Building Bazley's bound for ¹Ag, ³B₃u and ¹B₃u in BeH₄⁶⁺ (flat bow tie, R = 1.5 bohr)

Two electrons move in the continuum around fixed nuclei: the equilateral triangles Be–H(1)–H(2) and Be–H(3)–H(4), of side R, point in opposite directions from Be, in one plane, with H(1) on the same side as H(3), where R = 1.5. In atomic units Ĥ = h₁ + h₂ + 1/r₁₂, with h = −∇²/2 − 4/r_Be − 1/r_H(1) − 1/r_H(2) − 1/r_H(3) − 1/r_H(4). Energies omit the nuclear repulsion, 2·1/1.5 + 4·4/1.5 + 2·1/2.598 + 2·1/3 ≈ 13.436. The point group is D2h, with Be at (0, 0, 0) and H(1) at (−1.30, 0.75, 0) and the others placed by symmetry. In each of the sectors ¹Ag (totally symmetric), ³B₃u (transforming like x) and ¹B₃u, the levels are E₀ ≤ E₁ ≤ …, with each multiplet counted once. Which configurations carry the lower bound on E₀?

Bounds are rounded outwards (lower ones down, upper ones up). Gaps and percentages come from the printed numbers.

The states of h below −1.47 are counted by the eigenvalues above 1 of its Birman–Schwinger kernel. Expanding that in 1925 Sturmians, with a bound on the rest, shows that eigenvalue number 31 is at most 0.976, so there are only 30: 8×ag + 5×b₃u + 5×b₂u + 5×b₁u + 2×b₁g + 2×b₂g + 2×b₃g + au. Gaussian orbitals |i⟩ approximate those, and 2×b₂u + 2×b₁u + b₁g + 2×b₃u + 4×ag + b₂g + b₃g more, marked °, allow for correlation. Bounds on their residuals prove h ≥ Σ eᵢ|i⟩⟨i| − 1.47(1 − P), where P projects on all 43. These are the main ones used below, with their radius about the centre of charge, their mean inverse distance from each kind of centre (which shows where they sit) and their e:

orbital | √⟨r²⟩ | ⟨1/r_Be⟩ | ⟨1/r_H(1)⟩ | e
1ag | 0.433 | 4.00 | 0.67 | −10.678
1b₃u | 1.26 | 1.02 | 0.77 | −4.969
2ag | 1.43 | 1.09 | 0.73 | −4.661
1b₂u | 1.22 | 1.07 | 0.67 | −4.559
1b₁g | 1.7 | 0.67 | 0.76 | −3.437
3ag | 1.7 | 0.75 | 0.62 | −3.159
2b₃u | 2.1 | 0.78 | 0.60 | −2.851
5ag | 2.6 | 0.64 | 0.45 | −2.471
3b₃u | 2.4 | 0.47 | 0.49 | −2.058
5b₃u | 3.6 | 0.44 | 0.37 | −1.694
8ag | 4.1 | 0.41 | 0.31 | −1.531
6b₃u° | 2.0 | 0.70 | 0.98 | −0.766
11ag° | 1.5 | 1.22 | 0.92 | −0.325
7b₃u° | 1.7 | 1.82 | 0.63 | −0.303
12ag° | 1.6 | 3.70 | 0.68 | 0.209

Without repulsion a configuration has its bare energy, the sum of its e. A state with an electron outside P is only known to lie above −10.678 − 1.47 = −12.148, a ceiling on every bound from these orbitals. Bazley's projection restores part of the repulsion: by Cauchy–Schwarz, 1/r₁₂ is at least the operator that is (Q r₁₂ Q)⁻¹ on a set Q of configurations and 0 elsewhere, so that replacement lowers every level. A bound is set either by an eigenvalue of the matrix inside Q or by something left outside. Q starts from the lowest configuration. Each later step adds the lowest one outside if that holds the bound down, and otherwise the one that gains most at that step. The first few give a certificate: with their bare energies D on a diagonal and a rounded matrix M ≥ Q r₁₂ Q, completing squares in D + M⁻¹ − x leaves as many negative ones as there are eigenvalues below x. That is done with the exact M⁻¹ and shown rounded, without terms under 0.0005, and rounding M and x can leave it a little below the table's row for the same configurations. The conclusions use each table's last row, and not these short certificates.

¹Ag has 12·13/2 (ag⊗ag) + 7·8/2 (b₃u⊗b₃u) + 7·8/2 (b₂u⊗b₂u) + 7·8/2 (b₁u⊗b₁u) + 3·4/2 (b₁g⊗b₁g) + 3·4/2 (b₂g⊗b₂g) + 3·4/2 (b₃g⊗b₃g) + 1·2/2 (au⊗au) = 181 configurations. From above, 128 correlated Gaussians give −18.9929, which leaves 2.3631 to recover from bare (1ag)².

added to Q | its bare energy | bound set by | E₀ ≥ | recovered
(1ag)² | −10.678 − 10.678 = −21.356 | Q's matrix | −19.527 | 77.4%
1ag 2ag | −10.678 − 4.661 = −15.339 | Q's matrix | −19.468 | 79.9%
1ag 12ag° | −10.678 + 0.209 = −10.469 | Q's matrix | −19.430 | 81.5%
1ag 5ag | −10.678 − 2.471 = −13.149 | Q's matrix | −19.399 | 82.8%
1ag 8ag | −10.678 − 1.531 = −12.209 | Q's matrix | −19.362 | 84.4%
1ag 3ag | −10.678 − 3.159 = −13.837 | Q's matrix | −19.345 | 85.1%
1ag 11ag° | −10.678 − 0.325 = −11.003 | Q's matrix | −19.336 | 85.5%
all 181 |  | Q's matrix | −19.213 | 90.7%

For the first three, with x = −19.435:

rows of M | rows of M⁻¹, to four decimals | diagonal of D + M⁻¹ − x
0.548  −0.167  −0.100 | 1.9393  0.2550  0.2015 | 0.0183
−0.167  1.391  −0.153 | 0.2550  0.7631  0.1231 | 4.8591
−0.100  −0.153  1.156 | 0.2015  0.1231  0.8988 | 9.8648

The quadratic form is about 9.865(v₃ + 0.020v₁ + 0.012v₂)² + 4.858(v₂ + 0.052v₁)² + 0.0011v₁². Outside Q nothing is below 1ag 3ag at −13.837, so E₀ ≥ −19.435, against the table's −19.430.

³B₃u has 12·7 (ag⊗b₃u) + 7·3 (b₂u⊗b₁g) + 7·3 (b₁u⊗b₂g) + 3·1 (b₃g⊗au) = 129 configurations. From above, 128 correlated Gaussians give −14.7558, which leaves 0.8912 to recover from bare 1ag 1b₃u.

added to Q | its bare energy | bound set by | E₀ ≥ | recovered
1ag 1b₃u | −10.678 − 4.969 = −15.647 | Q's matrix | −14.863 | 88.0%
1ag 2b₃u | −10.678 − 2.851 = −13.529 | Q's matrix | −14.830 | 91.7%
1b₃u 2ag | −4.969 − 4.661 = −9.630 | Q's matrix | −14.822 | 92.6%
1ag 5b₃u | −10.678 − 1.694 = −12.372 | Q's matrix | −14.816 | 93.2%
1ag 7b₃u° | −10.678 − 0.303 = −10.981 | Q's matrix | −14.808 | 94.1%
2ag 2b₃u | −4.661 − 2.851 = −7.512 | Q's matrix | −14.803 | 94.7%
2ag 7b₃u° | −4.661 − 0.303 = −4.964 | Q's matrix | −14.800 | 95.0%
all 129 |  | Q's matrix | −14.777 | 97.6%

For the first three, with x = −14.823:

rows of M | rows of M⁻¹, to four decimals | diagonal of D + M⁻¹ − x
1.276  −0.379  −0.169 | 0.8403  0.1622  0.0637 | 0.0163
−0.379  1.953  0.027 | 0.1622  0.5434  0.0059 | 1.8374
−0.169  0.027  2.161 | 0.0637  0.0059  0.4677 | 5.6607

The quadratic form is about 5.661(v₃ + 0.011v₁ + 0.001v₂)² + 1.837(v₂ + 0.088v₁)² + 0.0013v₁². Outside Q nothing is below 1ag 3b₃u at −12.736, so E₀ ≥ −14.823, against the table's −14.822.

¹B₃u has 12·7 (ag⊗b₃u) + 7·3 (b₂u⊗b₁g) + 7·3 (b₁u⊗b₂g) + 3·1 (b₃g⊗au) = 129 configurations. From above, 128 correlated Gaussians give −14.6682, which leaves 0.9788 to recover from bare 1ag 1b₃u.

added to Q | its bare energy | bound set by | E₀ ≥ | recovered
1ag 1b₃u | −10.678 − 4.969 = −15.647 | Q's matrix | −14.816 | 84.9%
1ag 2b₃u | −10.678 − 2.851 = −13.529 | Q's matrix | −14.767 | 89.9%
1ag 7b₃u° | −10.678 − 0.303 = −10.981 | Q's matrix | −14.753 | 91.3%
1ag 5b₃u | −10.678 − 1.694 = −12.372 | Q's matrix | −14.731 | 93.6%
1ag 6b₃u° | −10.678 − 0.766 = −11.444 | Q's matrix | −14.728 | 93.9%
1b₃u 3ag | −4.969 − 3.159 = −8.128 | Q's matrix | −14.726 | 94.1%
1b₂u 1b₁g | −4.559 − 3.437 = −7.996 | Q's matrix | −14.724 | 94.3%
all 129 |  | Q's matrix | −14.703 | 96.4%

For the first three, with x = −14.754:

rows of M | rows of M⁻¹, to four decimals | diagonal of D + M⁻¹ − x
1.203  −0.428  −0.117 | 0.9261  0.2290  0.1378 | 0.0331
−0.428  1.918  −0.311 | 0.2290  0.5990  0.1635 | 1.8240
−0.117  −0.311  1.303 | 0.1378  0.1635  0.8189 | 4.5919

The quadratic form is about 4.592(v₃ + 0.030v₁ + 0.036v₂)² + 1.818(v₂ + 0.123v₁)² + 0.0014v₁². Outside Q nothing is below 1ag 3b₃u at −12.736, so E₀ ≥ −14.754, against the table's −14.753.

Taking out of the full Q every configuration with an orbital of one symmetry lowers the bounds by:

orbitals | ¹Ag | ³B₃u | ¹B₃u
ag | 2.143 (to bare (1ag)²) | 0.870 (to bare 1ag 1b₃u) | 0.944 (to bare 1ag 1b₃u)
b₃u | 0.026 | 0.870 (to bare 1ag 1b₃u) | 0.944 (to bare 1ag 1b₃u)
b₁u | 0.028 | 0.004 | 0.006
b₂u | 0.026 | 0.004 | 0.006
b₁g | under 0.001 | 0.004 | 0.006
b₂g | under 0.001 | 0.004 | 0.006
b₃g | under 0.001 | under 0.001 | under 0.001
au | under 0.001 | under 0.001 | under 0.001

The full bounds took 43 s. In the vector that attains each (uncertified), the slack comes from the projected repulsion and from replacing h by e. Those two parts reach from the unrounded bound up to that vector's own true energy, and so need not add up to the gap to the Gaussians' upper bound. That gap is also given relative to the ionization energy (the ion's ground energy, from a separate trial function, less this level's upper bound: −10.668 + 18.992 = 8.324 for ¹Ag, −10.668 + 14.755 = 4.087 for ³B₃u, −10.668 + 14.668 = 4.000 for ¹B₃u).

sector | leading weights | true − projected repulsion | ⟨h₁ + h₂⟩ − bare | gap
¹Ag | (1ag)² 0.989, 1ag 2ag 0.0064, 1ag 12ag° 0.0013 | 2.2736 − 2.0613 = 0.2123 | 0.0278 | 0.2201 (2.6%)
³B₃u | 1ag 1b₃u 0.984, 1ag 2b₃u 0.013, 1ag 5b₃u 0.00067 | 0.8410 − 0.8317 = 0.0093 | 0.0137 | 0.0212 (0.52%)
¹B₃u | 1ag 1b₃u 0.972, 1ag 2b₃u 0.024, 1ag 7b₃u° 0.0015 | 0.8994 − 0.8774 = 0.0220 | 0.0165 | 0.0348 (0.87%)